When does a Dirac level dive? Critical couplings of a hollow shell of charge

In the continuum in three dimensions (ħ = c = 1, unit mass), the radial Dirac equations are G′ + κG/r = (1 + E − V)F and F′ − κF/r = (1 − E + V)G. Here V = −ζf, with f = 1/0.078 for r < 0.078 and 1/r beyond. For κ = −1, 1 and −2, bound the ζ at which the lowest level reaches the lower continuum, E = −1. Errors are relative to that ζ.

Bounds are rounded outwards (lower ones down, upper ones up). Errors come from the printed numbers.

At E = −1, eliminating F leaves the form ∫[(G′ + κG/r)²/(ζf) + (2 − ζf)G²] dr, which is positive until the level dives. Completing the square with any y(r) gives ζ ≥ inf L, where L = (2 + y′ − 2κy/r)/((1 + y²)f). Setting the form to zero for a trial G, with averages in G², gives ζ ≤ (1 + √(1 + PK))/P, with P = ⟨f⟩ and K = ⟨(G′/G + κ/r)²/f⟩. From a simple start, and with coefficients from convex optimization, each step adds the term that does best and can be rounded and proved in interval arithmetic, with near ties going to the shorter formula. A few of the others, picked by rank, are compared with it, using unrounded and uncertified optima. The tables give L at a few radii, the lower bound's error, and the time to round and prove it. Errors are measured from the middle of a validated node count's interval.

Take κ = −1.
1. With y = 0.9, L = (2 + 1.8/r)/(1.81f) ≥ 1.08, tightest at r ≈ 0.078.
2. Adding r/√(0.04 + r²) removes 69% of the error. That gain would be 98% as large with e^(−10r) and 63% with e^(−20r). The constant drops out. With y = 1.52r/√(0.04 + r²), y′ + 2y/r = 7.6(3 + 50r²)/(1 + 25r²)^(3/2) and L ≥ 1.33, tightest at r ≈ 0.078 and 0.41.
A node count gives 1.4413 < ζ < 1.4414.
step | L(0.03) | L(0.079) | L(0.17) | L(0.39) | L(1) | error | time
1 | 2.67 | 1.08 | 1.18 | 1.43 | 2.10 | 25% | 10 ms
2 | 1.81 | 1.34 | 1.46 | 1.33 | 1.56 | 7.7% | 60 ms
G = r e^(−6.8r) has P ≈ 6.02831 and K = ⟨6.8²/f⟩ ≈ 10.2971, so ζ ≤ 1.484 (3.0%). G = r² e^(−12r^(1/3)) has P ≈ 5.47359 and K = ⟨(1/r − 4/r^(2/3))²/f⟩ ≈ 8.65827, so ζ ≤ 1.454 (0.88%).

Take κ = 1.
1. With y = −0.9, L = (2 + 1.8/r)/(1.81f) ≥ 1.08, tightest at r ≈ 0.078.
2. Adding 1/r removes 71% of the error. That gain would be 99.7% as large with r/(0.000025 + r²). The constant drops out. With y = −0.108/r, y′ − 2y/r = 0.324/r² and L ≥ 1.47, tightest at r ≈ 0.078 and 0.33.
A node count gives 1.6268 < ζ < 1.6269.
step | L(0.03) | L(0.072) | L(0.14) | L(0.32) | L(0.9) | error | time
1 | 2.67 | 1.16 | 1.15 | 1.35 | 1.99 | 34% | 10 ms
2 | 2.02 | 1.55 | 1.63 | 1.48 | 2.13 | 9.6% | 20 ms
G = r² e^(−9.5r) has P ≈ 4.67629 and K = ⟨(3/r − 9.5)²/f⟩ ≈ 10.4285, so ζ ≤ 1.723 (5.9%). G = r⁴ e^(−20r^(1/3)) has P ≈ 4.03733 and K = ⟨(5/r − 20/(3r^(2/3)))²/f⟩ ≈ 7.67426, so ζ ≤ 1.649 (1.4%).

Take κ = −2.
1. With y = 1, L = (2 + 4/r)/(2f) ≥ 2.07, tightest at r ≈ 0.078.
2. Adding r/(0.0004 + r²) removes 69% of the error. That gain would be 97% as large with r/√(0.01 + r²). With y = 1.24 − 0.043r/(0.0004 + r²), y′ + 4y/r = 4.96/r − 537.5(1 + 1500r²)/(1 + 2500r²)² and L ≥ 2.293, tightest at r ≈ 0.078 and 0.18.
3. Adding r e^(−100r) removes 34% of the error. That gain would be 83% as large with r/√(0.0004 + r²). With y = 1.35 − 0.063r/(0.0004 + r²) + 257r e^(−100r), y′ + 4y/r = 5.4/r − 787.5(1 + 1500r²)/(1 + 2500r²)² + 1285(1 − 20r)e^(−100r) and L ≥ 2.327, tightest at r ≈ 0.032, 0.078 and 0.26.
A node count gives 2.3920 < ζ < 2.3921.
step | L(0.05) | L(0.093) | L(0.17) | L(0.35) | L(0.9) | error | time
1 | 3.20 | 2.09 | 2.17 | 2.35 | 2.90 | 13% | 10 ms
2 | 3.288 | 2.310 | 2.294 | 2.353 | 2.733 | 4.1% | 80 ms
3 | 2.698 | 2.390 | 2.353 | 2.346 | 2.649 | 2.7% | 0.1 s
G = r² e^(−13r) has P ≈ 6.24611 and K = ⟨13²/f⟩ ≈ 32.6560, so ζ ≤ 2.453 (2.5%). G = r⁴ e^(−22r^(1/3)) has P ≈ 5.25763 and K = ⟨(2/r − 22/(3r^(2/3)))²/f⟩ ≈ 25.6183, so ζ ≤ 2.406 (0.58%).

The local and trial bounds alone prove that κ = −1 dives before κ = 1, and prove that κ = 1 dives before κ = −2. With ζ = Z/137, they put the critical charge for κ = −1 between 182.2 and 199.2.